He₄⁷⁺ as a T: a two-sided bound from Temple's inequality, with the next level bounded by Sturmians

An electron moves around these fixed nuclei, with positions (x, y, z) in bohr:
  1: charge 2 at (−0.35, 0, 0)
  2: charge 2 at (1.05, 0, 0)
  3: charge 2 at (−0.35, 1.4, 0)
  4: charge 2 at (−0.35, −1.4, 0)
E is the ground-state energy. In atomic units, without the constant repulsion between the nuclei, H = −∇²/2 + V, where V is the sum over the nuclei of −(charge)/(distance from the nucleus). Write Δ for ∇².
A variational calculation with many Gaussians gives E ≈ −6.474 (computed). It guides the search, but the proof does not rely on it. The task is to bound E from both sides, without a basis set. Proved bounds are rounded outwards at each step, and the window comes from the printed bounds.

Let E₁ be the next level among states that are even in y and z, as the lowest one is. On these states (H − E)(H − E₁) ≥ 0, as no level lies between. For a trial state with mean ⟨H⟩ < E₁ and variance σ² = ⟨H²⟩ − ⟨H⟩², that gives
  ⟨H⟩ − σ²/(E₁ − ⟨H⟩) ≤ E ≤ ⟨H⟩ (Temple's inequality).
E₁ may be replaced by a proved lower bound that is still above ⟨H⟩, but not by a variational estimate, which is too high. So first bound E₁ from below.

Let T = (k² − ∇²)/2. By the Birman–Schwinger principle, H has as many levels below −k²/2 as −kT⁻¹V has eigenvalues above k. For one nucleus of charge Z, that operator's eigenvalues are Z/n, and its eigenfunctions are the Sturmians of shell n, which are hydrogen-like orbitals that all have the exponent k. Keep the shells n ≤ N on each nucleus, and raise its other eigenvalues to Z/(N + 1). In the inner product ⟨f|T|g⟩, that gives
  −kT⁻¹V ≤ C + F,
where the number C is the sum of Z/(N + 1) over the nuclei, and F is the sum of Z(1/n − 1/(N + 1)) times the projection on each shell that is kept. F has finite rank, so its eigenvalues are those of a small matrix of the Sturmians' overlaps. These are polynomials times exponentials, such as (1 + kR) exp(−kR) for two 1s Sturmians a distance R apart. If C plus F's second largest eigenvalue on these states is at most k, then E₁ ≥ −k²/2. Each step tries one more shell on each group of nuclei, up to N = 3, and keeps the best if it gains enough. Here are the smallest such k, rounded up, as shells are added, where N is listed for the groups of nuclei {1}, {2} and {3, 4}:
  N | size of the matrix | C | k | F's two largest eigenvalues | −k²/2, rounded down
  1, 1, 1 | 3 | 4.000 | 5 | 1.013, 0.999 | −12.50
  2, 1, 1 | 5 | 3.667 | 4.67 | 1.335, 1.003 | −10.91
  1, 2, 1 | 5 | 3.667 | 4.69 | 1.334, 1.016 | −11.00
  1, 1, 2 | 6 | 3.333 | 4.36 | 1.336, 1.019 | −9.51 (kept)
  2, 1, 2 | 8 | 3.000 | 4.31 | 1.371, 1.307 | −9.29
  1, 2, 2 | 8 | 3.000 | 4.34 | 1.340, 1.330 | −9.42
  1, 1, 3 | 12 | 3.000 | 4.07 | 1.504, 1.068 | −8.29 (kept)
  2, 1, 3 | 14 | 2.667 | 4.05 | 1.523, 1.374 | −8.21
  1, 2, 3 | 14 | 2.667 | 4.01 | 1.505, 1.341 | −8.05 (kept)
  2, 2, 3 | 16 | 2.333 | 3.75 | 1.563, 1.414 | −7.04 (kept)
  1, 3, 3 | 18 | 2.500 | 4 | 1.520, 1.496 | −8.00
  3, 2, 3 | 20 | 2.167 | 3.66 | 1.695, 1.484 | −6.70 (kept)
  2, 3, 3 | 20 | 2.167 | 3.67 | 1.635, 1.498 | −6.74
  3, 3, 3 | 24 | 2.000 | 3.54 | 1.802, 1.534 | −6.27 (kept)
At k = 3.54, the condition was verified in interval arithmetic, which proves E₁ ≥ −6.27.

Terms that are alike share a coefficient, and are written as sums:
  Σ is over all the nuclei
  Σ_A is over nucleus 1
  Σ_B is over nucleus 2
  Σ_C is over nuclei 3 and 4
  Σ_K is over the pair (1, 2), 1.4 apart
  Σ_L is over the pairs (1, 3) and (1, 4), 1.4 apart
  Σ_M is over the pairs (2, 3) and (2, 4), 2.0 apart
  Σ_T is over the triples (1, 2, 3) and (1, 2, 4)
Inside a sum, a, b and d are the electron's distances from the first, second and third nucleus. So |∇a| = 1 and Δa = 2/a, and c = ∇a·∇b is the cosine of the angle between the directions to the two nuclei. Also r² = x² + y² + z².

Now take ψ = P, with P a combination of Slater-like functions, so that Hψ = VP − ΔP/2. The variance is the mean square of Hψ/ψ − ⟨H⟩, the deviation of the local energy. The tables of regions show where that is large, but do not steer the search. Each round scans a fixed list of functions, with exponents and constants sized from the variational calculation, skipping any that are nearly combinations of those in use. Of the candidates that do not raise ⟨H⟩ too far, it keeps the one that gives the least σ². The others shown are sampled afterwards, favouring a low σ² or ⟨H⟩ but leaving out near-ties with the one kept. These rounds are only computed, and the last state is then treated rigorously.

Using the computed E, draw an exponent at random near 0.9√(−2E), and round it. Start with equal orbitals on all the nuclei, P = Σ(exp(−3.2a)).
Then ⟨H⟩ ≈ −5.55 and σ² ≈ 13. As ⟨H⟩ is above −6.27, this gives no lower bound yet.

Round 1. The variance comes from these regions:
  region | probability | share of σ² | mean deviation there
  within 0.5 of nucleus 1 | 15% | 18% | 0.3
  within 0.5 of nucleus 2 | 14% | 22% | 1.6
  within 0.5 of nucleus 3 or 4 | 27% | 46% | 2.0
  in between | 39% | 13% | −1.8
  over 1 from every nucleus | 5% | 1% | −1.7
Some of the candidates have these Laplacians:
  f = Σ_K((a + b)² exp(−1.6a − 1.6b)), Δf = Σ_K((4(a + b)/a − 3.2(a + b)²/a + 4(a + b)/b − 3.2(a + b)²/b + 4(1 + c) − 12.8(1 + c)(a + b) + 5.12(1 + c)(a + b)²) exp(−1.6a − 1.6b)).
  f = Σ_M(exp(−1.6a − 1.6b)), Δf = Σ_M((−3.2/a − 3.2/b + 5.12(1 + c)) exp(−1.6a − 1.6b)).
  f = Σ_C(exp(−3.2a)/(0.5 + a)), Δf = Σ_C((−6.4/(a(0.5 + a)) + 10.24/(0.5 + a) − 2/(a(0.5 + a)²) + 6.4/(0.5 + a)² + 2/(0.5 + a)³) exp(−3.2a)).
With the coefficients that minimize σ² for each of the 90 candidates, the results include:
  function | its coefficient | ⟨H⟩ | σ²
  Σ_T((a + b + d) exp(−1.1a − 1.1b − 1.1d)) | 4.7 | −6.356 | 0.465
  Σ_K((a + b)² exp(−1.6a − 1.6b)) | 3.1 | −6.160 | 1.21
  Σ_M(exp(−1.6a − 1.6b)) | 24 | −5.998 | 1.13
  Σ_T(exp(−1.1a − 1.1b − 1.1d)) | 19 | −6.371 | 0.527
  Σ_C(exp(−3.2a)/(0.5 + a)) | −0.21 | −5.763 | 8.61
Keep Σ_T((a + b + d) exp(−1.1a − 1.1b − 1.1d)). Rounded, P = Σ(exp(−3.2a)) + 5 Σ_T((a + b + d) exp(−1.1a − 1.1b − 1.1d)).
Then ⟨H⟩ ≈ −6.355 and σ² ≈ 0.47. Temple's correction is about 0.47/0.085 ≈ 5.5.

Round 2. The variance comes from these regions:
  region | probability | share of σ² | mean deviation there
  within 0.5 of nucleus 1 | 14% | 54% | −1.1
  within 0.5 of nucleus 2 | 8% | 2% | −0.22
  within 0.5 of nucleus 3 or 4 | 8% | 22% | 0.4
  in between | 57% | 12% | 0.12
  over 1 from every nucleus | 13% | 10% | 0.6
Some of the candidates have these Laplacians:
  f = Σ_K((a − b)² exp(−1.6a − 1.6b)), Δf = Σ_K((4(a − b)/a − 3.2(a − b)²/a − 4(a − b)/b − 3.2(a − b)²/b + 4(1 − c) + 5.12(1 + c)(a − b)²) exp(−1.6a − 1.6b)).
  f = Σ_L(exp(−2.56a − 0.64b)), Δf = Σ_L((−5.12/a − 1.28/b + 0.4096(17 + 8c)) exp(−2.56a − 0.64b)).
  f = Σ_L(exp(−3.2a)/(2 + b)), Δf = Σ_L((−6.4/(a(2 + b)) + 10.24/(2 + b) − 2/(b(2 + b)²) + 6.4c/(2 + b)² + 2/(2 + b)³) exp(−3.2a)).
  f = Σ_M(exp(−3a − 3b)), Δf = Σ_M((−6/a − 6/b + 18 + 18c) exp(−3a − 3b)).
With the coefficients that minimize σ² for each of the 89 candidates, the results include:
  function | its coefficient | ⟨H⟩ | σ²
  Σ_K((a − b)² exp(−1.6a − 1.6b)) | 5.5 | −6.392 | 0.261
  Σ_L(exp(−2.56a − 0.64b)) | 3.4 | −6.454 | 0.118
  Σ_L(exp(−3.2a)/(2 + b)) | 2.5 | −6.420 | 0.227
  Σ_M(exp(−3a − 3b)) | −18 | −6.362 | 0.454
Keep Σ_L(exp(−2.56a − 0.64b)). Rounded, P = Σ(exp(−3.2a)) + 6 Σ_T((a + b + d) exp(−1.1a − 1.1b − 1.1d)) + 3 Σ_L(exp(−2.56a − 0.64b)).
Then ⟨H⟩ ≈ −6.451 and σ² ≈ 0.12. Temple's correction is about 0.12/0.18 ≈ 0.67.

Round 3. The variance comes from these regions:
  region | probability | share of σ² | mean deviation there
  within 0.5 of nucleus 1 | 23% | 24% | −0.25
  within 0.5 of nucleus 2 | 5% | 16% | −0.5
  within 0.5 of nucleus 3 or 4 | 5% | 12% | −0.1
  in between | 56% | 22% | 0.06
  over 1 from every nucleus | 11% | 26% | 0.5
Some of the candidates have these Laplacians:
  f = Σ_K(exp(−5a − 5b)), Δf = Σ_K((−10/a − 10/b + 50 + 50c) exp(−5a − 5b)).
  f = Σ_M(ab exp(−1.6a − 1.6b)), Δf = Σ_M((2a/b + 2b/a − 3.2a(2 + c) − 3.2b(2 + c) + 2c + 5.12ab(1 + c)) exp(−1.6a − 1.6b)).
  f = Σ_A(a exp(−10a)), Δf = Σ_A((2/a − 40 + 100a) exp(−10a)).
  f = Σ_L(ab exp(−3a − 3b)), Δf = Σ_L((2a/b + 2b/a − 6a(2 + c) − 6b(2 + c) + 2c + 18ab(1 + c)) exp(−3a − 3b)).
  f = Σ_M((a − b) exp(−3.2a)), Δf = Σ_M((2/a − 2/b − 12.8 + 6.4b/a + 10.24a − 10.24b + 6.4c) exp(−3.2a)).
With the coefficients that minimize σ² for each of the 88 candidates, the results include:
  function | its coefficient | ⟨H⟩ | σ²
  Σ_K(exp(−5a − 5b)) | 51 | −6.4545 | 0.114
  Σ_M(ab exp(−1.6a − 1.6b)) | −6.8 | −6.4656 | 0.0517
  Σ_A(a exp(−10a)) | 0.85 | −6.4560 | 0.109
  Σ_K((a − b)² exp(−1.6a − 1.6b)) | 2.0 | −6.4528 | 0.105
  Σ_L(ab exp(−3a − 3b)) | 22 | −6.4611 | 0.0667
  Σ_M((a − b) exp(−3.2a)) | −0.11 | −6.4562 | 0.101
Keep Σ_M(ab exp(−1.6a − 1.6b)). Rounded, P = Σ(exp(−3.2a)) + 11 Σ_T((a + b + d) exp(−1.1a − 1.1b − 1.1d)) + 5.3 Σ_L(exp(−2.56a − 0.64b)) − 7 Σ_M(ab exp(−1.6a − 1.6b)).
Then ⟨H⟩ ≈ −6.465 and σ² ≈ 0.052. Temple's correction is about 0.052/0.20 ≈ 0.26.

Round 4. The variance comes from these regions:
  region | probability | share of σ² | mean deviation there
  within 0.5 of nucleus 1 | 26% | 23% | −0.11
  within 0.5 of nucleus 2 | 4% | 11% | −0.29
  within 0.5 of nucleus 3 or 4 | 5% | 12% | −0.14
  in between | 56% | 34% | 0.06
  over 1 from every nucleus | 9% | 20% | 0.12
Some of the candidates have these Laplacians:
  f = Σ_A(exp(−3.2a)/(0.5 + a)), Δf = Σ_A((−6.4/(a(0.5 + a)) + 10.24/(0.5 + a) − 2/(a(0.5 + a)²) + 6.4/(0.5 + a)² + 2/(0.5 + a)³) exp(−3.2a)).
  f = Σ_M((a + b)² exp(−1.6a − 1.6b)), Δf = Σ_M((4(a + b)/a − 3.2(a + b)²/a + 4(a + b)/b − 3.2(a + b)²/b + 4(1 + c) − 12.8(1 + c)(a + b) + 5.12(1 + c)(a + b)²) exp(−1.6a − 1.6b)).
  f = z² exp(−3.2√(1 + r²))/(1 + r²), Δf = (2/(1 + r²) − 22.4z²/((1 + r²)√(1 + r²)) − 14z²/(1 + r²)² + 10.24r²z²/(1 + r²)² + 16r²z²/((1 + r²)²√(1 + r²)) + 8r²z²/(1 + r²)³) exp(−3.2√(1 + r²)).
With the coefficients that minimize σ² for each of the 87 candidates, the results include:
  function | its coefficient | ⟨H⟩ | σ²
  Σ_A(exp(−3.2a)/(0.5 + a)) | −0.25 | −6.4667 | 0.0364
  Σ_M((a + b)² exp(−1.6a − 1.6b)) | 5.7 | −6.4697 | 0.0308
  z² exp(−3.2√(1 + r²))/(1 + r²) | −9.9 | −6.4669 | 0.0472
Keep Σ_M((a + b)² exp(−1.6a − 1.6b)). Rounded, P = Σ(exp(−3.2a)) + 18 Σ_T((a + b + d) exp(−1.1a − 1.1b − 1.1d)) + 10 Σ_L(exp(−2.56a − 0.64b)) − 32 Σ_M(ab exp(−1.6a − 1.6b)) + 5.7 Σ_M((a + b)² exp(−1.6a − 1.6b)).
Then ⟨H⟩ ≈ −6.469 and σ² ≈ 0.032. Temple's correction is about 0.032/0.20 ≈ 0.16.

Round 5. The variance comes from these regions:
  region | probability | share of σ² | mean deviation there
  within 0.5 of nucleus 1 | 24% | 36% | −0.15
  within 0.5 of nucleus 2 | 6% | 5% | 0.04
  within 0.5 of nucleus 3 or 4 | 5% | 12% | −0.02
  in between | 56% | 30% | 0.04
  over 1 from every nucleus | 9% | 17% | 0.13
Some of the candidates have these Laplacians:
  f = exp(−3.2√(0.5 + r²)), Δf = (10.24r²/(0.5 + r²) + 3.2r²/((0.5 + r²)√(0.5 + r²)) − 9.6/√(0.5 + r²)) exp(−3.2√(0.5 + r²)).
  f = Σ_K(a exp(−3.2b)), Δf = Σ_K((2/a − 6.4a/b + 10.24a − 6.4c) exp(−3.2b)).
  f = Σ_A(exp(−3.2a)/(2 + a)), Δf = Σ_A((−6.4/(a(2 + a)) + 10.24/(2 + a) − 2/(a(2 + a)²) + 6.4/(2 + a)² + 2/(2 + a)³) exp(−3.2a)).
  f = Σ_B(a exp(−3.2a)), Δf = Σ_B((2/a − 12.8 + 10.24a) exp(−3.2a)).
  f = Σ_K(b exp(−3.2a)), Δf = Σ_K((2/b − 6.4b/a + 10.24b − 6.4c) exp(−3.2a)).
With the coefficients that minimize σ² for each of the 86 candidates, the results include:
  function | its coefficient | ⟨H⟩ | σ²
  exp(−3.2√(0.5 + r²)) | 10 | −6.4720 | 0.0145
  Σ_K(a exp(−3.2b)) | 0.16 | −6.4697 | 0.0301
  Σ_A(exp(−3.2a)/(2 + a)) | −2.7 | −6.4711 | 0.0214
  Σ_B(a exp(−3.2a)) | no gain (meaning under about 1%)
  Σ_K(b exp(−3.2a)) | −1.5 | −6.4715 | 0.0184
Keep exp(−3.2√(0.5 + r²)). Rounded, P = Σ(exp(−3.2a)) + 15 Σ_T((a + b + d) exp(−1.1a − 1.1b − 1.1d)) + 12 Σ_L(exp(−2.56a − 0.64b)) − 39 Σ_M(ab exp(−1.6a − 1.6b)) + 8.4 Σ_M((a + b)² exp(−1.6a − 1.6b)) + 10 exp(−3.2√(0.5 + r²)).
Then ⟨H⟩ ≈ −6.472 and σ² ≈ 0.015. Temple's correction is about 0.015/0.20 ≈ 0.075.
One more round still finds a gain, but only five rounds were planned, so stop here.

For the last state kept, integration with interval arithmetic on boxes, with separate bounds at the nuclei and far away, gives −6.4732 ≤ ⟨H⟩ ≤ −6.4707 and σ² ≤ 0.0150. Temple's correction is at most 0.0150/0.200 ≤ 0.0750, which proves −6.5482 ≤ E ≤ −6.4707, a window of 0.078.